Ground-state bootstrap of an anharmonic well in a magnetic field

A spinless particle of unit mass and charge moves in ℝ², with ħ = 1, in a uniform field B = 3 across the plane. H = ½(p − A)² + V, with A = ½B(−y, x) and
  V = 0.25(x² − 1)² + 3(y − x²/4)².
Bound the ground energy E₀ on both sides.

Bounds, including those on trial energies, are rounded outwards (lower ones down, upper ones up). Widths, growth factors and percentages come from the printed numbers, and keep two significant digits.

Expanded,
  H = 0.5p_x² + 0.5p_y² − 1.5xp_y + 1.5yp_x + 0.4375x⁴ − 1.5x²y + 0.625x² + 4.125y² + 0.25.
Means are averaged over the symmetry x → −x with complex conjugation. The equations of motion are
  i[H, x] = p_x + 1.5y
  i[H, y] = p_y − 1.5x
  i[H, p_x] = 1.5p_y − 1.75x³ + 3xy − 1.25x
  i[H, p_y] = −1.5p_x + 1.5x² − 8.25y
and stationarity gives
  O = x: ⟨p_x⟩ + 1.5⟨y⟩ = 0
  O = p_y: −1.5⟨p_x⟩ + 1.5⟨x²⟩ − 8.25⟨y⟩ = 0
  O = xy: ⟨xp_y⟩ + ⟨yp_x⟩ − 1.5⟨x²⟩ + 1.5⟨y²⟩ = 0
  O = xp_x: ⟨p_x²⟩ + 1.5⟨xp_y⟩ + 1.5⟨yp_x⟩ − 1.75⟨x⁴⟩ + 3⟨x²y⟩ − 1.25⟨x²⟩ = 0
  O = yp_y: ⟨p_y²⟩ − 1.5⟨xp_y⟩ − 1.5⟨yp_x⟩ + 1.5⟨x²y⟩ − 8.25⟨y²⟩ = 0
No operator lowers the ground energy, so ⟨O†[H, O]⟩ ≥ 0:
  O = x − iy: −⟨xp_y⟩ + ⟨yp_x⟩ + 1.5⟨x²⟩ + 1.5⟨y²⟩ + 1 ≥ 0
  O = p_x + ip_y: −1.5⟨p_x²⟩ − 1.5⟨p_y²⟩ + 1.75⟨x³p_y⟩ + 1.5⟨x²p_x⟩ − 3⟨xyp_y⟩ + 1.25⟨xp_y⟩ − 8.25⟨yp_x⟩ + 2.625⟨x²⟩ − 1.5⟨y⟩ + 4.75 ≥ 0
  O = p_x − ip_y: 1.5⟨p_x²⟩ + 1.5⟨p_y²⟩ − 1.75⟨x³p_y⟩ − 1.5⟨x²p_x⟩ + 3⟨xyp_y⟩ − 1.25⟨xp_y⟩ + 8.25⟨yp_x⟩ + 2.625⟨x²⟩ − 1.5⟨y⟩ + 4.75 ≥ 0
  O = p_x − ix: −⟨p_x²⟩ + 1.5⟨xp_y⟩ − 1.5⟨yp_x⟩ − 1.75⟨x⁴⟩ + 3⟨x²y⟩ + 1.375⟨x²⟩ − 1.5⟨y⟩ + 1.125 ≥ 0
  O = p_y − iy: −⟨p_y²⟩ + 1.5⟨xp_y⟩ − 1.5⟨yp_x⟩ + 1.5⟨x²y⟩ − 8.25⟨y²⟩ + 4.625 ≥ 0
Products of x and p are Weyl-ordered.

The lowest Landau level and V ≥ 0 give E₀ ≥ 1.5. With mixed moments, H equals 1.97 + v†Gv, where the positive pivots of G's Gaussian elimination show that it is a sum of squares:
  v = (ip_y, p_x, y, x², ix, 1), G = [0.5, 0.368, 1.38, −0.207, −0.75, 0; 0.368, 0.5, 0.75, 0, −0.656, 0; 1.38, 0.75, 4.125, −0.75, −1.95, 0; −0.207, 0, −0.75, 0.4375, 0.241, −0.275; −0.75, −0.656, −1.95, 0.241, 1.175, 0; 0, 0, 0, −0.275, 0, 0.316], pivots ≈ 0.50, 0.23, 0.0082, 0.25, 0.0028, 0.013
So E₀ ≥ 1.97.

By themselves, squares O†O with O above weight 2 add nothing, since their leading terms can't cancel. They count in the rows that impose both ⟨O†O⟩ ≥ 0 and ⟨O†[H, O]⟩ ≥ 0. The weights are 1 for x and 2 for y and each momentum. The table has the least and greatest ⟨H⟩ that the constraints allow, for all O up to a weight, from exactly checked semidefinite duals. The width between them is relative to E₀ − min V ≈ 2.26.

constraints | free moments | lower | upper | width | seconds
squares only | 11 | 1.98 | none | — | 0.01
both, weight 2 | 5 | 1.98 | 2.48 | 0.22 | 0.02
both, weight 3 | 11 | 2.2480 | 2.332 | 0.037 | 0.04
both, weight 4 | 19 | 2.255456 | 2.25624 | 3.5×10⁻⁴ | 0.1
both, weight 5 | 34 | 2.2554931 | 2.2554998 | 3.0×10⁻⁶ | 0.3
both, weight 6 | 46 | 2.25549436 | 2.25549437 | 4.4×10⁻⁹ | 1

A trial state with 46 oscillator states a mode gives E₀ ≤ 2.25549437. With constraints left out at weight 4, each bound's distance from the opposite end of the best interval, [2.25549436, 2.25549437], grows by the factor in brackets:

restriction | lower | upper
momenta appear in no product | 2.229 (×690) | 2.48 (×300)
no product of two momenta | 2.2539 (×42) | 2.2655 (×13)
no O above weight 2 mixes variables | 2.2460 (×250) | 2.324 (×92)
⟨O†[H, O]⟩ ≥ 0 only to weight 3, stationarity kept | 2.2480 (×200) | 2.321 (×88)
⟨O†O⟩ only to weight 3 | 2.2535 (×52) | 2.2638 (×11)

With ⟨H⟩ at most the trial state's energy, the constraints bound other means, beside uncertified values.

mean of | certified at weight 4 | an optimum with squares only
L = xp_y − yp_x | [0.3920, 0.3946] | 1.23
x² + y² | [0.7154, 0.7172] | 1.31
y | [0.13417, 0.13458] | 0.27
x² − y² | [0.3579, 0.3595] | 0.88
(x² + y²)² | [1.0742, 1.0771] | not fixed

The trial states (x + iy)ᵐ exp(−(x² + y²)/4v) have energies
  m = 0: 0.25/v + 0.25 + 4.75v + 1.3125v² ≤ 2.495 at v = 0.22
  m = 1: 0.5/v − 1.25 + 9.5v + 3.9375v² ≤ 3.300 at v = 0.21
At B = 0, weight 4 and a trial state put the ground energy in [1.672922, 1.672953], so the diamagnetic shift is in [0.5825413, 0.5825724]. Keeping the zero-field state adds B²⟨x² + y²⟩/8 ≈ 0.961, which is 65% above the shift's upper bound. In other fields, at weight 4:

B | E₀ | ⟨xp_y − yp_x⟩
1.5 | [1.83479, 1.83503] | [0.1906, 0.1912]
4.5 | [2.8239, 2.8262] | [0.616, 0.641]
6 | [3.4672, 3.4740] | [0.87, 0.99]